The 2pσ level of FN¹⁵⁺ at R = 0.4 bohr

An electron in ℝ³ has H = −½Δ − 9/r_A − 7/r_B in atomic units, with A and B fixed 0.4 apart. In ξ = (r_A+r_B)/0.4 and η = (r_B−r_A)/0.4, 2pσ has axial angular momentum m = 0, no node in ξ and one node in η. We enclose the 2pσ eigenvalue E.

Bounds are rounded outwards (lower ones down, upper ones up). Gaps and percentages come from the printed numbers, unless stated otherwise.

At R = 0 the level is the 2p state of charge 16, at −32. 1sσ and 2pσ never cross, so at large R they end at −81/2 (n = 1 on A) and −49/2 (n = 1 on B), 2pσ with parabolic numbers n₁ = 0, n₂ = 0.

With E = −(25/2)p², 2r_Ar_B(H−E) splits into
X = −∂(ξ²−1)∂ + p²(ξ²−1) − 6.4ξ on ξ > 1 and Y = −∂(1−η²)∂ + p²(1−η²) − 0.8η on |η| < 1.
Let α be X's lowest eigenvalue, and β Y's second. Both grow with p, and they cancel at the p of 2pσ. So any p and λ with α ≥ λ ≥ −β prove E ≥ −(25/2)p², and the reverse inequalities prove the reverse.

For a lower bound take p = 1.86 and λ = −3.47, and put ν = 6.4/2p = 160/93 and x = 3.72(ξ−1). Expand in Laguerre functions, f = e^(−x/2) Σ cₖLₖ(x). X is the diagonal 7.44(k+1/2) − ν(ν−1) − 6.4, plus D†D with D = x d/dx + x/2 − 67/93. D†D is a sum of squares that link neighbouring k. Dropping the squares that reach k ≥ 2 can only lower X + 3.47. It leaves a diagonal tail ≥ 14.4 and this form, exact in the proof and rounded here:
−0.4494c₀² + 6.991c₁² + (0.7204c₀ + c₁)².
Gaussian elimination, here and below on the exact form, gives the pivots 0.0696 (c₀), 0.530 (c₁). Each negative one counts an eigenvalue under λ, and with no negative pivot, α ≥ −3.47.

On series Σ (2l+1)uₗPₗ(η) of Legendre polynomials, Y − 3.47 has the form Σ [(2l+1)(l²+l−4.27)uₗ² + 0.8(l+1)(uₗ−uₗ₊₁)² + 3.4596(l+1)(l+2)(uₗ−uₗ₊₂)²/(2l+3)]. Dropping the squares that reach l ≥ 5 leaves a tail ≥ 25.73 and this symmetric 5×5 band matrix:
l | diagonal | to l+1 | to l+2 | pivot
0 | −1.164 | −0.8 | −2.306 | −1.16
1 | −0.2585 | −1.6 | −4.152 | 0.292
2 | 20.89 | −2.4 | −5.931 | 25.5
3 | 63.86 | −3.2 | – | 4.48
4 | 150.7 | – | – | 146
With one negative pivot, β ≥ 3.47 and E ≥ −(25/2)(1.86)² ≥ −43.25.

For an upper bound keep every square, but set the coefficients with k ≥ 2 or l ≥ 5 to zero, which can only raise α and β. At p = 1.85, λ = −3.48 and ν = 64/37, X + 3.48 gives
−0.4822c₀² + 6.918c₁² + (0.7297c₀ + c₁)² + (−0.2703c₁)²,
which is about −0.47 at (c₀, c₁) = (8, −1), so α < −3.48. Y − 3.48 gives Σ [(2l+1)(l²+l−4.28)uₗ² + 0.8(l+1)(uₗ−uₗ₊₁)² + 3.4225(l+1)(l+2)(uₗ−uₗ₊₂)²/(2l+3)]:
l | diagonal | to l+1 | to l+2 | pivot
0 | −1.198 | −0.8 | −2.282 | −1.20
1 | −0.333 | −1.6 | −4.107 | 0.201
2 | 20.75 | −2.4 | −5.867 | 25.1
3 | 71.35 | −3.2 | – | −13.2
4 | 163.9 | – | – | 164
With 2 negative pivots, β < 3.48 and E < −42.78.

Keeping N Laguerre and L Legendre terms, and tuning p, gives these bounds on E. The spreads are the distances between the two bounds on α, and on β, at the true p.
N | L | α spread | β spread | lower | upper | gap/(−E) | time
0 | 0 | – | – | −91.7 | none | – | 5 ms
2 | 3 | 0.0006 | 1 | −54.0 | −42.3 | 27% | 8 ms
2 | 5 | 0.0006 | 0.008 | −43.141 | −43.051 | 0.21% | 8 ms
2 | 7 | 0.0006 | 7×10⁻⁶ | −43.0594 | −43.0530 | 0.015% | 7 ms
3 | 7 | 1×10⁻⁵ | 7×10⁻⁶ | −43.05449 | −43.05430 | 0.00044% | 7 ms
4 | 9 | 4×10⁻⁷ | 2×10⁻⁹ | −43.0543379 | −43.0543334 | 1.0×10⁻⁵% | 9 ms
5 | 9 | 3×10⁻⁸ | 2×10⁻⁹ | −43.05433489 | −43.05433458 | 7.2×10⁻⁷% | 10 ms
The first row, with no squares, solves 2p + 3.2/p − 10.24/p² = 5.2. With long cuts but one whole group of squares omitted, the bound is −69.4 without p²(1−η²) (61% too low), −54.2 without 0.8(1−η) (26% too low) and −47.0 without D†D (9.2% too low).

Uncertified, the eigenfunctions of X and Y for 2pσ have ⟨ξ⟩ = 1.322, ⟨ξ²⟩ = 1.846, ⟨η⟩ = −0.385 and ⟨η²⟩ = 0.601. So ⟨1/r_A⟩ = 5(1.322 − 0.385)/(1.846 − 0.601) = 3.76, ⟨1/r_B⟩ = 5(1.322 + 0.385)/(1.846 − 0.601) = 6.86. Their unrounded values give ⟨−½Δ⟩ = 38.8 and, by the virial theorem, dE/dR = 11.

Changing B's charge at R = 0.4, cuts that reach a gap of 0.01% before rounding give:
Z_B | p | N | L | E
0 | 0.90 | 2 | 6 | [−10.126, −10.124]
1.75 | 1.1 | 2 | 6 | [−15.574, −15.572]
3.5 | 1.3 | 3 | 6 | [−22.760, −22.758]
5.25 | 1.6 | 3 | 6 | [−31.912, −31.910]
7 | 1.9 | 3 | 6 | [−43.055, −43.054]
8.75 | 2.1 | 3 | 6 | [−55.151, −55.150]